# Ruling out fractional charges with products of consecutive integers: 8 electrons in 6 orbitals of thioformamide with its C–H6 bond stretched to 2.15 Å

Thioformamide (CH₃NS, SMILES NC=S), with its C–H6 bond stretched from 1.09 to 2.15 Å. It lies in the xy plane. Bond lengths in Å: N–C 1.34; C–S 1.63. We keep 8 electrons in 6 atom-centred combinations of RHF/cc-pVDZ orbitals, and freeze the other 24. They are 1 = pz(N), 2 = pz(C), 3 = pz(S), 4 = p(S), 5 = sp(C→H6), 6 = s(H6). Only h_pp and the Coulomb integrals (pp|qq) are kept, with the mean field of the other repulsion integrals included in h.

H = Σ h_pq E_pq + ½ Σ (pq|rs) (E_pq E_rs − δ_qr E_ps), where E_pq = a†_p↑ a_q↑ + a†_p↓ a_q↓. It is defined by these rounded integrals, in units of 5 millihartree, with h_pq = h_qp and (pq|rs) = (qp|rs) = (rs|pq). Any others are zero.
h11 = −490, h22 = −546, h33 = −482, h44 = −485, h55 = −548, h66 = −373
(11|11) = 138, (11|22) = 68, (11|33) = 39, (11|44) = 40, (11|55) = 64, (11|66) = 36, (22|22) = 127, (22|33) = 58, (22|44) = 56, (22|55) = 112, (22|66) = 48, (33|33) = 96, (33|44) = 84, (33|55) = 53, (33|66) = 32, (44|44) = 93, (44|55) = 54, (44|66) = 33, (55|55) = 130, (55|66) = 59, (66|66) = 122

Proved bounds with decimals are rounded down, and the gaps between bounds come from the printed numbers. Means, estimates and other approximate numbers below are rounded one at a time, so a list of them can miss its exact total in the last digit, and one that shows as zero may just be small. The bounds and gains that are used to compare choices come from unrounded coefficients, so a proof with rounded ones can differ from them. Choices that are combined are tuned again together, so their gains do not simply add.

With no hopping, H depends only on the occupations n_p, which are 0, 1 or 2 and add up to 8:
H = Σ h_pp n_p + ½ Σ (pp|pp) n_p (n_p − 1) + Σ_{p<q} (pp|qq) n_p n_q.
Its lowest value E belongs to the best way of assigning whole electrons to the atoms' orbitals. Finding that is hard in general, and a lower bound that is to stay tight as a real molecule's bonds are pulled apart has to solve a problem of this type. The aim is to prove which assignment is best without listing them all.

## Letting the occupations be any real numbers

Eliminate n6 with the total, and complete the square in each of the others. The weights are all positive, and the constant that is left gives E ≥ −2287.14. All the squares vanish when every orbital has the same potential, as in electronegativity equalization, which happens at
n ≈ (1.71, 0.75, 1.46, 1.85, 1.15, 1.08).

## A good assignment

Rounding these so as to keep their total gives the occupations 211211, with the energy −2278. Now try moving one electron at a time.
From 211211, the best moves change the energy by 25 for 2 → 3, 10 for 2 → 5, 4 for 4 → 3 and 23 for 5 → 2. None of them lowers it, so E ≤ −2278.

## Using that they are integers

Any sum q of occupations, with signs, is an integer, so (q − k)(q − k − 1) ≥ 0 for every integer k. Products of any two of the n_p and 2 − n_p are nonnegative too. We may subtract positive multiples of these from H, so long as its quadratic part stays positive, and complete the squares again. A product can help only if it is negative where the bound is now reached. And if the proof is to be exact, the product must be zero for the best assignment.

So in each round we use the unrounded occupations to evaluate (q − k)(q − k − 1) for every short sum q, with the k that makes it lowest, and every product of two of the n_p and 2 − n_p. Each table below has up to ten of the negative ones, picked to favour those that are short, strongly negative, and zero for our assignment. Rounding their tuned multiples can make the quadratic part negative, so we try five choices of safety margin and number of decimals, and keep the first whose bound rounds up to the highest integer.

## Round 1

With sums of up to four occupations, there are 302 products to choose from.

| product | its value there | gain, if it alone is added (computed) |
| --- | --- | --- |
| (n1 − 1)(n1 − 2) | −0.21 | 4.6 |
| (n3 − 1)(n3 − 2) | −0.25 | 2.1 |
| (n4 − 1)(n4 − 2) | −0.13 | 0.2 |
| (n5 − 1)(n5 − 2) | −0.13 | 0.3 |
| n2 (n2 − 1) | −0.19 | 0.8 |
| (n1 + n2 − 2)(n1 + n2 − 3) | −0.25 | 2.8 |
| (n1 + n4 − 3)(n1 + n4 − 4) | −0.25 | 1.8 |
| (n2 + n4 − 2)(n2 + n4 − 3) | −0.24 | 0.9 |
| (n3 + n5 − 2)(n3 + n5 − 3) | −0.24 | 0.8 |
| (n3 + n6 − 2)(n3 + n6 − 3) | −0.25 | 1.8 |

Each of these is zero for 211211.

Tuning all the multiples together, and leaving out those that add little, subtract
33(n1 − 1)(n1 − 2) + 9 n2 (n2 − 1) + 7(n3 + n6 − 2)(n3 + n6 − 3)
Completing the squares exactly then gives E ≥ −2279.10.

## Round 2

With the best multiples, the squares now vanish at n ≈ (2.00, 1.00, 1.02, 2.13, 0.87, 0.98).

| product | its value there | gain, if it alone is added (computed) |
| --- | --- | --- |
| (n4 − 2)(n4 − 3) | −0.11 | 0.1 |
| n1 (2 − n4) | −0.25 | 0.2 |
| n4 (2 − n4) | −0.27 | 0.2 |
| n5 (n5 − 1) | −0.11 | 0.3 |
| (n3 + n4 − 3)(n3 + n4 − 4) | −0.12 | 1.0 |
| (n4 − n5 − 1)(n4 − n5 − 2) | −0.19 | 0.1 |
| (n5 + n6 − 1)(n5 + n6 − 2) | −0.12 | 0.3 |
| (n1 + n4 − n5 − 3)(n1 + n4 − n5 − 4) | −0.19 | 0.1 |
| (n2 + n5 − n4 + 1)(n2 + n5 − n4) | −0.19 | 0.3 |
| (n3 + n4 − n5 − 2)(n3 + n4 − n5 − 3) | −0.20 | 0.7 |

Each of these is zero for 211211.

Tuning all the multiples together, and leaving out those that add little, subtract in all
31(n1 − 1)(n1 − 2) + 10 n2 (n2 − 1) + 6(n3 + n6 − 2)(n3 + n6 − 3) + 8(n3 + n4 − 3)(n3 + n4 − 4) + 4(n3 + n4 − n5 − 2)(n3 + n4 − n5 − 3)
Completing the squares exactly then gives E ≥ −2278.21.

## Result

Every assignment has an integer energy, so the bound can be rounded up. That proves that E = −2278 exactly for this Hamiltonian, and that no assignment is better than 211211. Letting the occupations be any real numbers made the first bound too low by about 46 millihartree.

# The same method for the π electrons of thymine

Thymine (C₅H₆N₂O₂, SMILES Cc1c[nH]c(=O)[nH]c1=O, with its heavy atoms numbered from the left). Bond lengths in Å: C2–C3 1.34; C5–O6, C8–O9 1.21. We keep 10 electrons in 8 atom-centred combinations of RHF/6-31G orbitals, and freeze the other 56. They are 1 = p(C2), 2 = p(C3), 3 = p(N4), 4 = p(C5), 5 = p(O6), 6 = p(N7), 7 = p(C8), 8 = p(O9). Only h_pp and the Coulomb integrals (pp|qq) are kept, with the mean field of the other repulsion integrals included in h.

H = Σ h_pq E_pq + ½ Σ (pq|rs) (E_pq E_rs − δ_qr E_ps), where E_pq = a†_p↑ a_q↑ + a†_p↓ a_q↓. It is defined by these rounded integrals, in millihartree, with h_pq = h_qp and (pq|rs) = (qp|rs) = (rs|pq). Any others are zero.
h11 = −2368, h22 = −2407, h33 = −2855, h44 = −2835, h55 = −2558, h66 = −2958, h77 = −2678, h88 = −2451
(11|11) = 633, (11|22) = 334, (11|33) = 210, (11|44) = 179, (11|55) = 128, (11|66) = 208, (11|77) = 317, (11|88) = 211, (22|22) = 625, (22|33) = 330, (22|44) = 206, (22|55) = 145, (22|66) = 186, (22|77) = 206, (22|88) = 145, (33|33) = 711, (33|44) = 336, (33|55) = 222, (33|66) = 216, (33|77) = 182, (33|88) = 130, (44|44) = 666, (44|55) = 372, (44|66) = 337, (44|77) = 203, (44|88) = 146, (55|55) = 809, (55|66) = 222, (55|77) = 145, (55|88) = 115, (66|66) = 710, (66|77) = 334, (66|88) = 223, (77|77) = 664, (77|88) = 371, (88|88) = 809

With no hopping, H depends only on the occupations n_p, which are 0, 1 or 2 and add up to 10:
H = Σ h_pp n_p + ½ Σ (pp|pp) n_p (n_p − 1) + Σ_{p<q} (pp|qq) n_p n_q.
Its lowest value E belongs to the best way of assigning whole electrons to the atoms' orbitals.

## Letting the occupations be any real numbers

Eliminate n8 with the total, and complete the square in each of the others. The weights are all positive, and the constant that is left gives E ≥ −15744.5. All the squares vanish when every orbital has the same potential, as in electronegativity equalization, which happens at
n ≈ (0.93, 0.98, 1.73, 0.88, 1.48, 1.69, 0.87, 1.44).

## A good assignment

Rounding these so as to keep their total gives the occupations 11211211, with the energy −15575. Now try moving one electron at a time.
From 11211211, the best moves change the energy by 124 for 3 → 5, 55 for 4 → 5, 128 for 6 → 5 and 85 for 7 → 8. None of them lowers it, so E ≤ −15575.

## Round 1

With sums of up to four occupations, there are 968 products to choose from.

| product | its value there | gain, if it alone is added (computed) |
| --- | --- | --- |
| (n3 − 1)(n3 − 2) | −0.20 | 17 |
| (n5 − 1)(n5 − 2) | −0.25 | 73 |
| (n6 − 1)(n6 − 2) | −0.21 | 22 |
| (n8 − 1)(n8 − 2) | −0.25 | 62 |
| (n1 + n5 − 2)(n1 + n5 − 3) | −0.24 | 21 |
| (n2 + n5 − 2)(n2 + n5 − 3) | −0.25 | 27 |
| (n2 + n8 − 2)(n2 + n8 − 3) | −0.24 | 23 |
| (n3 + n6 − 3)(n3 + n6 − 4) | −0.24 | 21 |
| (n4 + n6 − 2)(n4 + n6 − 3) | −0.25 | 28 |
| (n6 + n7 − 2)(n6 + n7 − 3) | −0.25 | 28 |

Each of these is zero for 11211211.

Tuning all the multiples together, and leaving out those that add little, subtract
107(n3 − 1)(n3 − 2) + 291(n5 − 1)(n5 − 2) + 100(n6 − 1)(n6 − 2) + 281(n8 − 1)(n8 − 2) + 20(n4 + n6 − 2)(n4 + n6 − 3)
Completing the squares exactly then gives E ≥ −15577.0.

## Round 2

With the best multiples the quadratic part becomes flat in some directions, so the bound is now reached on a whole line or plane, and what matters is a product's mean over a distribution there. The distribution that the products so far can't rule out has means and variances of about
(0.98, 0.92, 2.00, 0.97, 1.09, 2.00, 1.01, 1.03) and (0.00, 0.00, 0.00, 0.02, 0.08, 0.00, 0.01, 0.03).

| product | its mean there | gain, if it alone is added (computed) |
| --- | --- | --- |
| n2 (n2 − 1) | −0.07 | 1 |
| (n1 + n2 − 1)(n1 + n2 − 2) | −0.09 | 2 |
| (n2 + n3 − 2)(n2 + n3 − 3) | −0.07 | 1 |
| (n2 + n4 − 1)(n2 + n4 − 2) | −0.08 | 1 |
| (n2 + n6 − 2)(n2 + n6 − 3) | −0.07 | 1 |
| (n5 + n8 − 2)(n5 + n8 − 3) | −0.09 | 1 |
| (n2 + n4 − n8)(n2 + n4 − n8 − 1) | −0.12 | 1 |
| (n2 − n5 − n8 + 2)(n2 − n5 − n8 + 1) | −0.15 | 1 |
| (n1 + n2 − n5 − n8 + 1)(n1 + n2 − n5 − n8) | −0.16 | 1 |
| (n2 + n7 − n5 − n8 + 1)(n2 + n7 − n5 − n8) | −0.15 | 1 |

Each of these is zero for 11211211.

Tuning all the multiples together, and leaving out those that add little, subtract in all
125(n3 − 1)(n3 − 2) + 289(n5 − 1)(n5 − 2) + 98(n6 − 1)(n6 − 2) + 281(n8 − 1)(n8 − 2) + 22(n4 + n6 − 2)(n4 + n6 − 3) + 20 n2 (n2 − 1) + 25(n1 + n2 − 1)(n1 + n2 − 2)
Completing the squares exactly then gives E ≥ −15575.1.

## Result

Every assignment has an integer energy, so the bound can be rounded up. That proves that E = −15575 exactly for this Hamiltonian, and that no assignment is better than 11211211. Letting the occupations be any real numbers made the first bound too low by about 170 millihartree.

# The same method for 10 electrons in 9 orbitals of the molecule C=COCCC with its H7–C1–C2–O dihedral at 125°

The molecule C₅H₁₀O (SMILES C=COCCC, with its heavy atoms numbered from the left), turned about its C1–C2 bond so that the dihedral H7–C1–C2–O is 125° (from 180°). Bond lengths in Å: C1–C2 1.32; C2–O 1.35; C1–H8 1.08. We keep 10 electrons in 9 atom-centred combinations of RHF/6-31G* orbitals, and freeze the other 38. They are 1 = sp(C2→O), 2 = sp(O→C2), 3 = sp(C1→C2), 4 = sp(C2→C1), 5 = sp(C1→H8), 6 = s(H8), 7 = p(O), 8 = p(C1), 9 = p(C2). Only h_pp and the Coulomb integrals (pp|qq) are kept, with the mean field of the other repulsion integrals included in h.

H = Σ h_pq E_pq + ½ Σ (pq|rs) (E_pq E_rs − δ_qr E_ps), where E_pq = a†_p↑ a_q↑ + a†_p↓ a_q↓. It is defined by these rounded integrals, in units of 5 millihartree, with h_pq = h_qp and (pq|rs) = (qp|rs) = (rs|pq). Any others are zero.
h11 = −864, h22 = −950, h33 = −841, h44 = −870, h55 = −787, h66 = −576, h77 = −814, h88 = −739, h99 = −794
(11|11) = 158, (11|22) = 112, (11|33) = 80, (11|44) = 130, (11|55) = 62, (11|66) = 46, (11|77) = 87, (11|88) = 64, (11|99) = 122, (22|22) = 216, (22|33) = 55, (22|44) = 79, (22|55) = 46, (22|66) = 38, (22|77) = 158, (22|88) = 47, (22|99) = 82, (33|33) = 166, (33|44) = 113, (33|55) = 129, (33|66) = 74, (33|77) = 49, (33|88) = 121, (33|99) = 83, (44|44) = 172, (44|55) = 81, (44|66) = 54, (44|77) = 65, (44|88) = 82, (44|99) = 128, (55|55) = 163, (55|66) = 100, (55|77) = 42, (55|88) = 119, (55|99) = 64, (66|66) = 163, (66|77) = 35, (66|88) = 75, (66|99) = 46, (77|77) = 157, (77|88) = 43, (77|99) = 69, (88|88) = 117, (88|99) = 67, (99|99) = 127

With no hopping, H depends only on the occupations n_p, which are 0, 1 or 2 and add up to 10:
H = Σ h_pp n_p + ½ Σ (pp|pp) n_p (n_p − 1) + Σ_{p<q} (pp|qq) n_p n_q.
Its lowest value E belongs to the best way of assigning whole electrons to the atoms' orbitals.

## Letting the occupations be any real numbers

Eliminate n9 with the total, and complete the square in each of the others. The weights are all positive, and the constant that is left gives E ≥ −4526.91. All the squares vanish when every orbital has the same potential, as in electronegativity equalization, which happens at
n ≈ (0.48, 1.84, 0.71, 0.81, 1.21, 0.72, 1.49, 1.43, 1.30).

## A good assignment

Rounding these so as to keep their total gives the occupations 021111211, with the energy −4494. Now try moving one electron at a time.
From 021111211, the best moves change the energy by −3 for 2 → 1, 12 for 2 → 9, −11 for 7 → 1 and −8 for 7 → 9. Take 7 → 1.
From 121111111, the best moves change the energy by 3 for 1 → 9, 8 for 2 → 7, 4 for 3 → 8 and 7 for 4 → 9. None of them lowers it, so E ≤ −4505.

## Round 1

With sums of up to four occupations, there are 1578 products to choose from.

| product | its value there | gain, if it alone is added (computed) |
| --- | --- | --- |
| (n2 − 1)(n2 − 2) | −0.13 | 0.6 |
| (n5 − 1)(n5 − 2) | −0.17 | 0.8 |
| (n7 − 1)(n7 − 2) | −0.25 | 5.2 |
| (n8 − 1)(n8 − 2) | −0.24 | 1.7 |
| (n9 − 1)(n9 − 2) | −0.21 | 0.9 |
| n1 (n1 − 1) | −0.25 | 3.6 |
| n3 (n3 − 1) | −0.20 | 1.3 |
| n4 (n4 − 1) | −0.15 | 0.6 |
| n6 (n6 − 1) | −0.20 | 4.1 |
| (n5 + n9 − 2)(n5 + n9 − 3) | −0.25 | 1.5 |

Each of these is zero for 121111111.

Tuning all the multiples together, and leaving out those that add little, subtract
19.5(n7 − 1)(n7 − 2) + 4.7(n8 − 1)(n8 − 2) + 3.2(n9 − 1)(n9 − 2) + 12.8 n1 (n1 − 1) + 7.6 n3 (n3 − 1) + 8.1 n4 (n4 − 1) + 24.5 n6 (n6 − 1)
Completing the squares exactly then gives E ≥ −4512.01.

## Round 2

With the best multiples the quadratic part becomes flat in some directions, so the bound is now reached on a whole line or plane, and what matters is a product's mean over a distribution there. The distribution that the products so far can't rule out has means and variances of about
(0.24, 2.00, 1.00, 1.00, 1.12, 1.00, 1.34, 1.01, 1.29) and (0.18, 0.17, 0.00, 0.00, 0.00, 0.00, 0.23, 0.01, 0.21).

| product | its mean there | gain, if it alone is added (computed) |
| --- | --- | --- |
| (n5 − 1)(n5 − 2) | −0.11 | 0.4 |
| (n1 + n2 − 2)(n1 + n2 − 3) | −0.18 | 0.2 |
| (n1 + n9 − 1)(n1 + n9 − 2) | −0.25 | 0.7 |
| (n2 + n7 − 3)(n2 + n7 − 4) | −0.22 | 3.0 |
| (n2 − n9)(n2 − n9 − 1) | −0.20 | 0.3 |
| (n7 + n9 − 2)(n7 + n9 − 3) | −0.23 | 0.4 |
| (n1 + n3 + n9 − 2)(n1 + n3 + n9 − 3) | −0.25 | 0.2 |
| (n1 + n4 + n9 − 2)(n1 + n4 + n9 − 3) | −0.25 | 6.0 |
| (n1 + n6 + n9 − 2)(n1 + n6 + n9 − 3) | −0.24 | 0.5 |
| (n2 + n5 + n7 − 4)(n2 + n5 + n7 − 5) | −0.24 | 1.4 |

Each of these is zero for 121111111.

Tuning all the multiples together, and leaving out those that add little, subtract in all
18.6(n7 − 1)(n7 − 2) + 6(n8 − 1)(n8 − 2) + 3.4(n9 − 1)(n9 − 2) + 13.2 n1 (n1 − 1) + 6.9 n3 (n3 − 1) + 7.3 n4 (n4 − 1) + 24.5 n6 (n6 − 1) + 6.1(n5 − 1)(n5 − 2) + 25.8(n1 + n4 + n9 − 2)(n1 + n4 + n9 − 3)
Completing the squares exactly then gives E ≥ −4505.51.

## Result

Every assignment has an integer energy, so the bound can be rounded up. That proves that E = −4505 exactly for this Hamiltonian, and that no assignment is better than 121111111. Letting the occupations be any real numbers made the first bound too low by about 110 millihartree.

# The same method for 12 electrons in 10 orbitals of the molecule N[Se]N

The molecule H₄N₂Se (SMILES N[Se]N, with its heavy atoms numbered from the left). Bond lengths in Å: N1–Se 1.83; Se–N3 1.87; N3–H6, N3–H7 1.02. We keep 12 electrons in 10 atom-centred combinations of RHF/def2-SVP orbitals, and freeze the other 40. They are 1 = sp(N3→H6), 2 = s(H6), 3 = sp(N3→H7), 4 = s(H7), 5 = sp(N1→Se), 6 = sp(Se→N1), 7 = sp(Se→N3), 8 = sp(N3→Se), 9 = sp(N3), 10 = p(Se). Only h_pp and the Coulomb integrals (pp|qq) are kept, with the mean field of the other repulsion integrals included in h.

H = Σ h_pq E_pq + ½ Σ (pq|rs) (E_pq E_rs − δ_qr E_ps), where E_pq = a†_p↑ a_q↑ + a†_p↓ a_q↓. It is defined by these rounded integrals, in millihartree, with h_pq = h_qp and (pq|rs) = (qp|rs) = (rs|pq). Any others are zero.
h1,1 = −5783, h2,2 = −3779, h3,3 = −5783, h4,4 = −3779, h5,5 = −3415, h6,6 = −3729, h7,7 = −3997, h8,8 = −5790, h9,9 = −5301, h10,10 = −3512
(1,1|1,1) = 939, (1,1|2,2) = 530, (1,1|3,3) = 744, (1,1|4,4) = 402, (1,1|5,5) = 192, (1,1|6,6) = 246, (1,1|7,7) = 310, (1,1|8,8) = 703, (1,1|9,9) = 650, (1,1|10,10) = 244, (2,2|2,2) = 786, (2,2|3,3) = 402, (2,2|4,4) = 281, (2,2|5,5) = 157, (2,2|6,6) = 198, (2,2|7,7) = 233, (2,2|8,8) = 390, (2,2|9,9) = 379, (2,2|10,10) = 202, (3,3|3,3) = 939, (3,3|4,4) = 530, (3,3|5,5) = 192, (3,3|6,6) = 246, (3,3|7,7) = 310, (3,3|8,8) = 703, (3,3|9,9) = 650, (3,3|10,10) = 244, (4,4|4,4) = 786, (4,4|5,5) = 157, (4,4|6,6) = 198, (4,4|7,7) = 233, (4,4|8,8) = 390, (4,4|9,9) = 379, (4,4|10,10) = 202, (5,5|5,5) = 857, (5,5|6,6) = 405, (5,5|7,7) = 301, (5,5|8,8) = 226, (5,5|9,9) = 210, (5,5|10,10) = 293, (6,6|6,6) = 505, (6,6|7,7) = 424, (6,6|8,8) = 296, (6,6|9,9) = 252, (6,6|10,10) = 405, (7,7|7,7) = 493, (7,7|8,8) = 390, (7,7|9,9) = 302, (7,7|10,10) = 401, (8,8|8,8) = 837, (8,8|9,9) = 619, (8,8|10,10) = 287, (9,9|9,9) = 716, (9,9|10,10) = 240, (10,10|10,10) = 433

With no hopping, H depends only on the occupations n_p, which are 0, 1 or 2 and add up to 12:
H = Σ h_pp n_p + ½ Σ (pp|pp) n_p (n_p − 1) + Σ_{p<q} (pp|qq) n_p n_q.
Its lowest value E belongs to the best way of assigning whole electrons to the atoms' orbitals.

## Letting the occupations be any real numbers

Eliminate n10 with the total, and complete the square in each of the others. The weights are all positive, and the constant that is left gives E ≥ −30581.2. All the squares vanish when every orbital has the same potential, as in electronegativity equalization, which happens at
n ≈ (1.26, 0.60, 1.26, 0.60, 1.38, 0.99, 0.67, 1.66, 1.74, 1.84).

## A good assignment

Rounding these so as to keep their total gives the occupations 1011111222, with the energy −30352. Now try moving one electron at a time.
From 1011111222, the best moves change the energy by 0 for 4 → 2, −36 for 7 → 2, −26 for 8 → 1 and −2 for 10 → 2. Take 7 → 2.
From 1111110222, the best moves change the energy by 36 for 2 → 7, 36 for 4 → 7, 5 for 10 → 6 and 34 for 10 → 7. None of them lowers it, so E ≤ −30388.

## Round 1

With sums of up to four occupations, there are 2450 products to choose from.

| product | its value there | gain, if it alone is added (computed) |
| --- | --- | --- |
| (n1 − 1)(n1 − 2) | −0.19 | 7 |
| (n10 − 1)(n10 − 2) | −0.14 | 1 |
| (n3 − 1)(n3 − 2) | −0.19 | 7 |
| (n5 − 1)(n5 − 2) | −0.24 | 38 |
| (n8 − 1)(n8 − 2) | −0.23 | 11 |
| (n9 − 1)(n9 − 2) | −0.19 | 6 |
| n2 (n2 − 1) | −0.24 | 39 |
| n4 (n4 − 1) | −0.24 | 39 |
| n7 (n7 − 1) | −0.22 | 4 |
| (n7 + n10 − 2)(n7 + n10 − 3) | −0.25 | 10 |

Each of these is zero for 1111110222.

Tuning all the multiples together, and leaving out those that add little, subtract
27(n10 − 1)(n10 − 2) + 176(n5 − 1)(n5 − 2) + 63(n8 − 1)(n8 − 2) + 74(n9 − 1)(n9 − 2) + 210 n2 (n2 − 1) + 210 n4 (n4 − 1)
Completing the squares exactly then gives E ≥ −30435.8.

## Round 2

With the best multiples the quadratic part becomes flat in some directions, so the bound is now reached on a whole line or plane, and what matters is a product's mean over a distribution there. The distribution that the products so far can't rule out has means and variances of about
(0.91, 0.87, 0.91, 0.87, 1.00, 1.27, 0.18, 1.99, 1.99, 2.00) and (0.05, 0.11, 0.05, 0.11, 0.00, 0.00, 0.00, 0.01, 0.01, 0.00).

| product | its mean there | gain, if it alone is added (computed) |
| --- | --- | --- |
| (n6 − 1)(n6 − 2) | −0.20 | 4 |
| n7 (n7 − 1) | −0.15 | 2 |
| (n2 + n4 − 1)(n2 + n4 − 2) | −0.19 | 3 |
| (n5 + n6 − 2)(n5 + n6 − 3) | −0.20 | 5 |
| (n5 − n6 + 1)(n5 − n6) | −0.20 | 2 |
| (n6 + n10 − 3)(n6 + n10 − 4) | −0.20 | 2 |
| (n6 + n7 − 1)(n6 + n7 − 2) | −0.25 | 2 |
| (n6 + n8 − 3)(n6 + n8 − 4) | −0.19 | 1 |
| (n6 + n9 − 3)(n6 + n9 − 4) | −0.19 | 1 |
| (n6 − n10 + 1)(n6 − n10) | −0.20 | 1 |

Each of these is zero for 1111110222.

Tuning all the multiples together, and leaving out those that add little, subtract in all
18.1(n10 − 1)(n10 − 2) + 171.2(n5 − 1)(n5 − 2) + 44.9(n8 − 1)(n8 − 2) + 66(n9 − 1)(n9 − 2) + 210.4 n2 (n2 − 1) + 210.4 n4 (n4 − 1) + 21.9 n7 (n7 − 1) + 15.7(n2 + n4 − 1)(n2 + n4 − 2) + 31.4(n5 + n6 − 2)(n5 + n6 − 3)
Completing the squares exactly then gives E ≥ −30425.7.

## Round 3

With the best multiples the quadratic part becomes flat in some directions, so the bound is now reached on a whole line or plane, and what matters is a product's mean over a distribution there. The distribution that the products so far can't rule out has means and variances of about
(0.91, 0.97, 0.91, 0.97, 1.00, 1.14, 0.26, 1.91, 1.93, 1.99) and (0.01, 0.03, 0.01, 0.03, 0.00, 0.17, 0.19, 0.09, 0.06, 0.01).

| product | its mean there | gain, if it alone is added (computed) |
| --- | --- | --- |
| n1 (n1 − 1) | −0.07 | 0 |
| n3 (n3 − 1) | −0.07 | 0 |
| (n6 + n7 − 1)(n6 + n7 − 2) | −0.24 | 2 |
| (n6 − n8 + 1)(n6 − n8) | −0.16 | 2 |
| (n7 − n9 + 2)(n7 − n9 + 1) | −0.18 | 2 |
| (n2 + n6 + n7 − 2)(n2 + n6 + n7 − 3) | −0.21 | 1 |
| (n4 + n6 + n7 − 2)(n4 + n6 + n7 − 3) | −0.21 | 1 |
| (n5 + n6 + n7 − 2)(n5 + n6 + n7 − 3) | −0.23 | 3 |
| (n6 + n7 + n10 − 3)(n6 + n7 + n10 − 4) | −0.23 | 11 |
| (n6 + n7 − n10 + 1)(n6 + n7 − n10) | −0.24 | 1 |

Each of these is zero for 1111110222.

Tuning all the multiples together, and leaving out those that add little, subtract in all
15(n10 − 1)(n10 − 2) + 183(n5 − 1)(n5 − 2) + 50(n8 − 1)(n8 − 2) + 60(n9 − 1)(n9 − 2) + 210 n2 (n2 − 1) + 210 n4 (n4 − 1) + 34(n5 + n6 − 2)(n5 + n6 − 3) + 16(n7 − n9 + 2)(n7 − n9 + 1) + 61(n6 + n7 + n10 − 3)(n6 + n7 + n10 − 4)
Completing the squares exactly then gives E ≥ −30413.5.

## Round 4

With the best multiples the quadratic part becomes flat in some directions, so the bound is now reached on a whole line or plane, and what matters is a product's mean over a distribution there. The distribution that the products so far can't rule out has means and variances of about
(0.96, 0.92, 0.96, 0.92, 1.07, 0.94, 0.48, 1.89, 1.88, 1.97) and (0.03, 0.07, 0.03, 0.07, 0.07, 0.05, 0.07, 0.10, 0.11, 0.03).

| product | its mean there | gain, if it alone is added (computed) |
| --- | --- | --- |
| n7 (n7 − 1) | −0.18 | 0 |
| (n1 − n7)(n1 − n7 − 1) | −0.20 | 0 |
| (n3 − n7)(n3 − n7 − 1) | −0.20 | 0 |
| (n5 + n7 − 1)(n5 + n7 − 2) | −0.16 | 0 |
| (n7 + n10 − 2)(n7 + n10 − 3) | −0.14 | 0 |
| (n7 + n8 − 2)(n7 + n8 − 3) | −0.13 | 1 |
| (n1 + n3 − n7 − 1)(n1 + n3 − n7 − 2) | −0.23 | 3 |
| (n5 + n6 + n7 − 2)(n5 + n6 + n7 − 3) | −0.22 | 1 |
| (n5 + n7 + n10 − 3)(n5 + n7 + n10 − 4) | −0.22 | 0 |
| (n5 + n7 + n9 − 3)(n5 + n7 + n9 − 4) | −0.24 | 1 |

Each of these is zero for 1111110222.

Tuning all the multiples together, and leaving out those that add little, subtract in all
16.2(n10 − 1)(n10 − 2) + 181.9(n5 − 1)(n5 − 2) + 49.4(n8 − 1)(n8 − 2) + 61.2(n9 − 1)(n9 − 2) + 210.4 n2 (n2 − 1) + 210.4 n4 (n4 − 1) + 31.7(n5 + n6 − 2)(n5 + n6 − 3) + 11(n7 − n9 + 2)(n7 − n9 + 1) + 61(n6 + n7 + n10 − 3)(n6 + n7 + n10 − 4) + 15.9(n1 + n3 − n7 − 1)(n1 + n3 − n7 − 2) + 5.7(n5 + n6 + n7 − 2)(n5 + n6 + n7 − 3)
Completing the squares exactly then gives E ≥ −30409.4.

Before leaving any out or rounding, this round's tuning reached about −30408.1 (computed, not proved). We allow at most four rounds, so we stop here.

## Result

Every assignment has an integer energy, so the bound can be rounded up. That proves that −30409 ≤ E ≤ −30388 for this Hamiltonian, which leaves open whether 1111110222 is the best assignment.